The lowest band of a two-dimensional electron in a reversing magnetic field

H = −∂²/∂x² + (−i∂/∂y − A(x))² acts in the continuum plane. The field B = A′ is 2 for x < 0, −0.5 for 0 < x < 1 and 1 for x > 1, and A(0) = 0. Enclose E, the bottom of the spectrum.

Bounds are rounded outwards (lower ones down, upper ones up), and the least values of G and the parabolas' minima are rounded down. Gaps come from the printed numbers.

Here A = 2x, −½x and x − 1.5 in turn. For ψ = e^(iky)f(x), the potential for f is (A − k)², with lowest level E(k). The commutator of the two velocities gives H ≥ B ≥ −0.5. Keeping some kinetic energy, H ≥ −0.5775∂²/∂x² + 0.65B, a potential with steps 1.3, −0.325 and 0.65 whose spectrum starts above 0.494.

From above, take f = 21 + 8x − 4x² on −1.5 < x < 3.5, and 0 elsewhere.
x | ∫f² | ∫f′² | ∫Af² | ∫A²f²
−1.5 to 0 | 1359/5 | 312 | −4563/20 | 10287/35
0 to 1 | 8423/15 | 64/3 | −8891/60 | 21191/420
1 to 3.5 | 2500/3 | 1000/3 | 1875/8 | 16875/56
The best k is ⟨A⟩ ≈ −0.0852, with energy 0.4000 + 0.3874 − 0.0073, so E ≤ 0.781.

At k = −0.2, for any continuous F, expanding ∫(f′ + Ff)² ≥ 0 bounds E(k) by the least of G = F′ − F² + (A + 0.2)².
x | F | G | least
below −0.5 | −0.44 + 1.6x | 1.4464 + 2.208x + 1.44x² | 0.600
−0.5 to −0.25 | −0.5 + 1.48x | 1.27 + 2.28x + 1.8096x² | 0.582
−0.25 to 0 | −0.56 + 1.24x | 0.9664 + 2.1888x + 2.4624x² | 0.573
0 to 0.25 | −0.56 + 0.84x | 0.5664 + 0.7408x − 0.4556x² | 0.566
0.25 to 0.5 | −0.52 + 0.68x | 0.4496 + 0.5072x − 0.2124x² | 0.563
0.5 to 0.75 | −0.48 + 0.6x | 0.4096 + 0.376x − 0.11x² | 0.570
0.75 to 1 | −0.45 + 0.56x | 0.3975 + 0.304x − 0.0636x² | 0.589
1 to 1.25 | −0.53 + 0.64x | 2.0491 − 1.9216x + 0.5904x² | 0.569
1.25 to 1.5 | −0.63 + 0.72x | 2.0131 − 1.6928x + 0.4816x² | 0.557
1.5 to 1.75 | −0.69 + 0.76x | 1.9739 − 1.5512x + 0.4224x² | 0.552
1.75 to 2 | −0.76 + 0.8x | 1.9124 − 1.384x + 0.36x² | 0.582
2 to 2.25 | −0.76 + 0.8x | 1.9124 − 1.384x + 0.36x² | 0.584
2.25 to 2.5 | −0.67 + 0.76x | 2.0011 − 1.5816x + 0.4224x² | 0.580
above 2.5 | −1.02 + 0.9x | 1.5496 − 0.764x + 0.19x² | 0.827
So E(−0.2) ≥ 0.552, against an uncertified estimate of 0.632.

Outside −4.5 ≤ k ≤ 4, |A − k| ≥ 4 for 0 ≤ x ≤ 1. Any zero of A − k then has 2.5 magnetic lengths of uniform field on each side. Cut out with Neumann ends, that oscillator starts above 0.98|B|, and the potential is higher everywhere else, so E(k) ≥ 0.98. In between, E(k) − k² is a minimum of functions linear in k, so it's concave and lies above its chords. Fine step potentials bound E(k) at each node:
k | E(k) ≥ | parabola below E back to the last node (rounded) | its minimum
−4.5 | 1.999 | – | –
−3.2 | 1.997 | k² + 7.6985k + 16.3921 | 1.575 at −3.85
−2 | 1.891 | k² + 5.11167k + 8.11433 | 1.582 at −2.56
−0.7 | 0.824 | k² + 1.8792k + 1.6495 | 0.766 at −0.94
−0.2 | 0.632 | k² + 0.5160k + 0.6952 | 0.628 at −0.26
0 | 0.644 | k² + 0.2600k + 0.6440 | 0.627 at −0.13
0.3 | 0.733 | k² − 0.0033k + 0.6440 | 0.643 at 0.002
0.9 | 0.941 | k² − 0.8533k + 0.8990 | 0.716 at 0.43
2 | 0.999 | k² − 2.8473k + 2.6935 | 0.666 at 1.42
3 | 0.999 | k² − 5.0000k + 6.9990 | 0.749 at 2.50
4 | 0.999 | k² − 7.0000k + 12.9990 | 0.749 at 3.50
The weakest stretch, −0.2 to 0, gives E ≥ 0.627.

Finite elements at k = −0.153 give E ≤ 0.630942. Adding nodes where the bound is weakest, with each E(k) bounded to five places:
nodes | weakest k | lower | gap/max abs(B) | seconds
2 | −0.19 | −17 | 8.8 | 0.9
4 | 1.96 | −3.2 | 1.9 | 1
7 | −0.69 | 0.17 | 0.23 | 2
11 | −0.13 | 0.6274 | 0.0018 | 4
15 | −0.15 | 0.630884 | 2.9e-5 | 5
With 15 nodes, the parabolas stay above the unrounded upper bound outside [−0.2, −0.13], so any minimizing k lies there.

At k = −0.153, ⟨x⟩ ≈ 0.90, ⟨(A − k)²⟩ ≈ 0.225 and E″ ≈ 1.2, and the regions hold 0.1339, 0.4183 and 0.4478 of the state (uncertified). The band dips at least 0.369 below the bulk Landau level 1.